A ground-state bootstrap for a spin-½ chain with XZ, X and Z terms

Each site n ∈ ℤ has a spin ½, with Pauli matrices Xₙ, Yₙ, Zₙ, and

H = Σₙ [XₙZₙ₊₁ − 2 Xₙ + 0.25 Zₙ].

Without a trial state, bound ⟨YₙYₙ₊₁⟩ and the energy per site, e, in every translation-invariant ground state.

Bounds are rounded outwards (lower ones down, upper ones up). Widths and percentages come from the printed bounds.

A ground state is stationary and no local operator A can lower its energy, so ⟨[H, A]⟩ = 0 and ⟨A†[H, A]⟩ ≥ 0. Here

[H, Xₙ] = 2i(0.25Yₙ + Xₙ₋₁Yₙ),
[H, Yₙ] = 2i(−0.25Xₙ − 2Zₙ − Xₙ₋₁Xₙ + ZₙZₙ₊₁),
[H, Zₙ] = 2i(2Yₙ − YₙZₙ₊₁).

A semidefinite program over locally translation-invariant density matrices on three spins gives only ⟨YₙYₙ₊₁⟩ ≥ −1. Each line adds one equation, or the real part of one inequality, rescaled and with its strings translated to the origin. It was picked for its gain and brevity, from up to 12 violated ones tried at that step. Its value at the previous optimum and the program's new bound follow.
- A = 2Y₁ + 2iZ₁ − iX₂: ⟨64X₁ + 27Z₁ + 2X₁X₂ − 52X₁Z₂ + 18Y₁Y₂ + 16Z₁X₂ + 8X₁X₂X₃⟩ ≥ 64 (was −18.00), and now ⟨YₙYₙ₊₁⟩ ≥ −0.299.
- A = Y₁X₂: ⟨X₁X₂ − Y₁Y₂ + 8Z₁X₂ + 4X₁X₂X₃⟩ = 0 (was 5.15), and now ⟨YₙYₙ₊₁⟩ ≥ −0.017.
- A = Y₁ + iZ₁: ⟨16X₁ + 7Z₁ − 12X₁Z₂⟩ ≥ 16 (was 15.54), and now ⟨YₙYₙ₊₁⟩ ≥ 0.035.
- A = Z₁Y₂: ⟨8Y₁Y₂ − Z₁X₂ − 8Z₁Z₂ + 4Z₁Z₂Z₃⟩ = 0 (was −1.24), and now ⟨YₙYₙ₊₁⟩ ≥ 0.050.

Starting afresh from ⟨YₙYₙ₊₁⟩ ≤ 1:
- A = Y₁ + iZ₁: ⟨16X₁ + 7Z₁ − 12X₁Z₂⟩ ≥ 16 (was 0.00), and now ⟨YₙYₙ₊₁⟩ ≤ 0.402.
- A = Z₁Y₂: ⟨8Y₁Y₂ − Z₁X₂ − 8Z₁Z₂ + 4Z₁Z₂Z₃⟩ = 0 (was 4.92), and now ⟨YₙYₙ₊₁⟩ ≤ 0.151.
- A = X₁Y₂Z₃: ⟨X₁X₂Z₃ − 8X₁Y₂Y₃ + 8X₁Z₂Z₃ − Y₁Y₂Z₃⟩ = 0 (was −2.79), and now ⟨YₙYₙ₊₁⟩ ≤ 0.120.
- A = Y₁X₂: ⟨X₁X₂ − Y₁Y₂ + 8Z₁X₂ + 4X₁X₂X₃⟩ = 0 (was −0.78), and now ⟨YₙYₙ₊₁⟩ ≤ 0.106.

Starting afresh from e ≤ 2.130:
- A = 2Y₁Z₂ + Z₁Y₂ + 2iZ₁Z₂: ⟨208X₁ + 43Z₁ − 96X₁X₂ − 84X₁Z₂ − 16X₁Z₃ + 32X₁X₂Z₃⟩ ≥ 96 (was −335.31), and now e ≤ 0.052.
- A = Z₁ − 2iY₁X₂ + 2Z₁X₂: ⟨10X₁ − 3Z₁ + 8X₁X₂ − 3X₁Z₂⟩ ≥ 16 (was −8.32), and now e ≤ −1.640.
- A = Y₁X₂: ⟨X₁X₂ − Y₁Y₂ + 8Z₁X₂ + 4X₁X₂X₃⟩ = 0 (was 6.02), and now e ≤ −1.948.

The state may be averaged over complex conjugation and over the Pauli strings that commute with H, which settles many equations. With the remaining ones that fit the window (for single strings A within it), and the inequalities of all A on k adjacent spins, the bounds are as follows. Where a smaller program happened to certify slightly more, the tables keep its bound. Widths are those of e, relative to the estimate |e| ≈ 2.31831 from the trial state below.

spins | k | equations | ⟨YₙYₙ₊₁⟩ | e | width / |e| | time
3 | 2 | 7 | 0.0849 to 0.0886 | −2.31841 to −2.308 | 0.45% | 0.08 s
4 | 3 | 28 | 0.08642 to 0.08657 | −2.31841 to −2.31830 | 0.0047% | 0.5 s
5 | 3 | 121 | 0.08642 to 0.08643 | −2.31832 to −2.31830 | 0.00086% | 2 s

A matrix-product state of bond dimension 8 has ⟨YₙYₙ₊₁⟩ = 0.08643 and proves e ≤ −2.31831. On five spins:

conditions | ⟨YₙYₙ₊₁⟩
equations only | −0.523 to 0.470
equations, k = 1 | 0.073 to 0.093
equations, k = 2 | 0.08627 to 0.08672
equations, k = 3 | 0.08642 to 0.08643
e ≤ −2.31831 only | 0.0850 to 0.0879
equations, k = 3, e ≤ −2.31831 | 0.08642 to 0.08643

Without a trial state, the best bounds are 0.08642 ≤ ⟨YₙYₙ₊₁⟩ ≤ 0.08643 and −2.31832 ≤ e ≤ −2.31830. They come from the first table's row for five spins. The programs' certificates are not printed.